Second-order perturbation theory made rigorous: a lower bound on the ³P° energy of Ba⁵⁰⁺

In Ba⁵⁰⁺, N = 6 electrons move around a fixed nucleus of charge Z = 56. In atomic units their nonrelativistic Hamiltonian is H = Σ h_i + Σ 1/r_ij, with h = −½∇² − Z/r and the second sum over the 15 pairs. We bound E, the lowest energy with total spin S = 1, orbital angular momentum L = 1 and odd parity, in the continuum and not just in a basis set. H conserves those and the z components of S and L, so we fix them all. States and levels of H always mean those of this sector. Working is shown rounded, but the final bounds have been verified in interval arithmetic from the exact integrals. Bounds on E are rounded outwards, and the windows between them come from the printed numbers. Some other working uses unrounded values, so its last digits may not match, and a number printed as zero may only be small.

Shells and pairs
The levels of h are −Z²/2n², which is −1568 for the K shell (1s) and −392 for the L shell (2s and 2p). Call everything orthogonal to them external, or X. There h ≥ −Z²/18 = −174.2. The lowest occupation of the shells is K²L⁴, with a one-electron energy of −(3/2)Z² = −4704. Its only ³P° term comes from the configuration 1s² 2s 2p³. Call it Φ. Here are the hydrogenic pair states ψ, with the mean number of pairs that Φ has in each. The last column is the squared norm of the part of ψ/r₁₂ in which both electrons are external.
pair | number | ⟨r₁₂⟩ | ⟨1/r₁₂⟩ | both external
1s² ¹S | 1 | 0.03906 | 35.00 | 601
1s2s ¹S | 1/2 | 0.1102 | 12.98 | 114
1s2s ³S | 3/2 | 0.1118 | 10.52 | 3.10
1s2p ¹P° | 3/2 | 0.09122 | 14.55 | 59.2
1s2p ³P° | 9/2 | 0.09610 | 12.64 | 13.7
2s² ¹S | 0 | 0.1512 | 8.422 | –
2s2p ¹P° | 1/2 | 0.1201 | 10.72 | 40.2
2s2p ³P° | 5/2 | 0.1590 | 7.438 | 4.99
2p² ¹S | 2/3 | 0.1220 | 12.14 | 103
2p² ³P | 3/2 | 0.1289 | 9.188 | 11.3
2p² ¹D | 5/6 | 0.1261 | 10.37 | 40.3
The pairs 2s² ¹S and 2p² ¹S have the same symmetry. The element between them is 0.03371 for r₁₂.

The upper bound
Summed over the pairs, the repulsion is 35.00 + (1/2)·12.98 + (3/2)·10.52 + (3/2)·14.55 + (9/2)·12.64 + (1/2)·10.72 + (5/2)·7.438 + (2/3)·12.14 + (3/2)·9.188 + (5/6)·10.37 = 190.5, so the hydrogenic state has the energy −4513.5. With Z − q in place of Z in its orbitals, it has −(3/2)(Z² − q²) + 3.401(Z − q). That is least at q = 1.13, and gives E ≤ −4515.4. Hydrogenic orbitals with the separate charges 55.6 for 1s, 54.4 for 2s and 53.3 for 2p, made orthogonal in order of n, give E ≤ −4516.8.

Floors under the other states
Bazley's inequality says that 1/r₁₂ ≥ Π(Π r₁₂ Π)⁻¹Π for any projector Π on pair states. For each pair we may choose Π according to where the other electrons are, since that commutes with everything that acts on the pair. Take Π to project on the KK, KL or LL pair states, whichever makes the number of K electrons 2. The resulting Hamiltonian conserves the occupation of the shells. With two K electrons, each pair within the K and L shells keeps a repulsion of 1/⟨r₁₂⟩. The exception is 2s² ¹S with 2p² ¹S, whose 2 × 2 matrix has to be inverted. That gives them 7.050 and 8.735, with −1.948 between them. All other pairs keep nothing.

In K²L³X, the K and L electrons must have spin 1/2 or 3/2. Of such terms, 1s² 2s² 2p with 1s² 2p³ ²P° keeps the least repulsion, 25.60 + 9.075 + 3·8.943 + (1/2)·10.96 + (3/2)·10.41 + 7.050 + (1/2)·8.325 + (3/2)·6.288 = 103.2 in 1s² 2s² 2p, likewise 112.9 in 1s² 2p³, and −1.6 between them. The lower eigenvalue of that matrix is 103.0. In the same way, each other occupation that occurs in the sector has a floor under its energy.
occupation | one-electron energy ≥ | lowest term | repulsion kept | floor
K²L³X | −4486.2 | 1s² 2s² 2p with 1s² 2p³ ²P° | 103.0 | −4383.2
K²L²X² | −4268.4 | 1s² 2s² with 1s² 2p² ¹S | 68.1 | −4200.3
KL⁵ | −3528.0 | – | 0 | −3528.0
KL⁴X | −3310.2 | – | 0 | −3310.2
KL³X² | −3092.4 | – | 0 | −3092.4
L⁶ | −2352.0 | – | 0 | −2352.0
L⁵X | −2134.2 | – | 0 | −2134.2
L⁴X² | −1916.4 | – | 0 | −1916.4
Of the remaining occupations that symmetry doesn't rule out, K²LX³ has the lowest floor, −4007.1.
Φ itself keeps a repulsion of 150.8, for an energy of −4553.2. So far, then, E ≥ −4553.3.

Treating Φ exactly
We needn't give up any repulsion in Φ. Let μ = ⟨Φ|H|Φ⟩ = −4513.5, and let R = (H − μ)Φ be the residual. Divide the states orthogonal to Φ into parts, such that H is at least the operator that equals μ + g_c on part c, and let w_c be the squared norm of R in that part. For a state aΦ + Σ χ_c, completing the square in each χ_c gives
⟨H − μ + x⟩ ≥ x|a|² + Σ [2 Re(a⟨χ_c|R⟩) + (x + g_c)|χ_c|²] ≥ [x − Σ w_c/(x + g_c)]|a|².
So E ≥ μ − x whenever every x + g_c is positive and x ≥ Σ w_c/(x + g_c). This is the Feshbach–Schur, or Löwdin, bound. Each gap g_c is a floor less μ.

Since Φ is an eigenstate of Σ h_i, R is just the part of (Σ 1/r_ij)Φ that is orthogonal to Φ. Its weight in K²L²X² is (1/2)·40.2 + (5/2)·4.99 + (2/3)·103 + (3/2)·11.3 + (5/6)·40.3 = 152. Its weight in K²L³X can be estimated from the spherical mean Y(r) of the potential that an outer electron feels from the others. The external part of Y times its orbital has a squared norm of ⟨Y²⟩ less the part within K and L, which is 3081 − 2706 = 375 for 2s and 3558 − 3205 = 353 for 2p. That adds up to 1435 over the outer electrons, and with exchange and the other moves it is 1192. Its whole squared norm is the variance σ² = 2509, and the lowest gap is g = 130.3. Temple's inequality would give x = σ²/g = 19.3. Our inequality with a single part needs x(x + 130.3) = 2509, or x = 17.0. But not all of R lies at the lowest floor. With one part for each occupation, x = 9.7:
part | weight w | gap g | w/(x + g)
K²L³X | 1192 | 130.3 | 8.5
K²L²X² | 152 | 313.2 | 0.5
KL⁵ | 59.5 | 985.5 | 0.1
KL⁴X | 271 | 1203 | 0.2
KL³X² | 212 | 1421 | 0.1
L⁶ | 1.83 | 2162 | 0.0
L⁵X | 19.6 | 2379 | 0.0
L⁴X² | 601 | 2597 | 0.2

Step 1
We can divide a part further by the hydrogenic shell n of its external electrons, counting the continuum as n = ∞. Beyond shell n, each has h ≥ −Z²/2(n + 1)². At each step we try separating the next shell wherever we can, as far as n = 4 for one external electron and n = 3 for two.

Fixing the angular momentum l of a lone external electron fixes the parity of the others and limits their L, which can rule out their lowest term. In each part of K²L³X that isn't yet divided by l, we try separating the l with the most weight among those that would raise the floor.

The Hamiltonian H′ behind the floors discards D = H − H′ ≥ 0, whose mean in Φ is Δ = 190.5 − 150.8 = 39.7. With P = |Φ⟩⟨Φ|, our bound amounts to dropping (1 − P)D(1 − P). If we drop (1 − τP)D(1 − τP) instead, R is multiplied by τ, and Φ loses (1 − τ)²Δ. Writing s = Σ w_c/(x + g_c), the condition becomes x ≥ (1 − τ)²Δ + τ²s, which at the best τ is x ≥ sΔ/(s + Δ).

Of the seven divisions that we try, we list the best two.
try | x falls by
separate n = 3 in K²L³X | 1.9
separate l = 1 in K²L³X | 0.1
use the discarded repulsion | 1.8
So we separate n = 3 in K²L³X. Then x = 7.7, with:
part | weight w | gap g | w/(x + g)
K²L³X with n = 3 for X | 398 | 130.3 | 2.9
K²L³X with n ≥ 4 for X | 794 | 206.5 | 3.7

Step 2
The floors don't need any repulsion in Φ. So where Π would put a pair's electron back in the L shell to make K²L⁴, we can instead project on pairs with that electron in shell n = 3. The largest eigenvalue of r₁₂ is under 13.62/Z with a K partner and 16.81/Z with an L partner, so that shell's floor in K²L³X rises by 56(2/13.62 + 3/16.81) = 18.2. But Φ then keeps only its KK repulsion, so Δ grows to 164.9.

Of the eight divisions that we try, we list the best one.
try | x falls by
separate n = 4 in K²L³X | 0.4
let the n = 3 electron of K²L³X feel the repulsion | 0.3
use the discarded repulsion | 1.2
So we use the discarded repulsion. Then x = 6.5, with s = 7.8.

Step 3
Of the eight divisions that we try, we list the best three.
try | x falls by
separate l = 1 in K²L³X with n = 3 for X | 0.0
separate n = 4 in K²L³X | 0.3
separate n = 3 in K²L²X² | 0.1
let the n = 3 electron of K²L³X feel the repulsion | −0.6
So we separate n = 4 in K²L³X. Then x = 6.2, with:
part | weight w | gap g | w/(x + g)
K²L³X with n = 4 for X | 113 | 206.5 | 0.5
K²L³X with n ≥ 5 for X | 681 | 241.8 | 2.7

Step 4
Of the eight divisions that we try, we list the best three.
try | x falls by
separate l = 1 in K²L³X with n = 3 for X | 0.0
separate l = 1 in K²L³X with n ≥ 5 for X | 0.0
separate n = 3 in K²L²X² | 0.1
let the n = 3 electron of K²L³X feel the repulsion | −0.5
We keep a try only if it lowers x by at least 0.2, before rounding. Here none does, so we stop.

The proof
Take x = 6.3. The lowest gap of any state is 130.3, so every x + g_c is positive, and Σ w_c/(x + g_c) = 397.95/136.61 + 112.69/212.83 + 681.13/248.11 + 151.71/319.50 + 59.516/991.84 + 271.03/1209.6 + 212.34/1427.4 + 1.8277/2167.8 + 19.601/2385.6 + 600.81/2603.4 = 7.34. With Δ = 39.69, that makes sΔ/(s + Δ) = 6.19 ≤ x. So E ≥ μ − 6.3, with μ ≥ −4513.6.

Result
−4519.9 ≤ E ≤ −4516.8. The window of 3.1 is 1.6% of the hydrogenic state's repulsion, where Bazley's inequality alone left 36.5. For comparison, we try the hydrogenic states of eight other terms, each at its best q. Three come out at least 0.1 below our window, and the highest of those is 1s² 2s² 2p² with 1s² 2p⁴ ¹S. It has a repulsion of 3.303Z, so with q = 1.10 its energy is at most −4520.8. That proves that the lowest ³P° state lies at least 0.9 above the lowest ¹S state.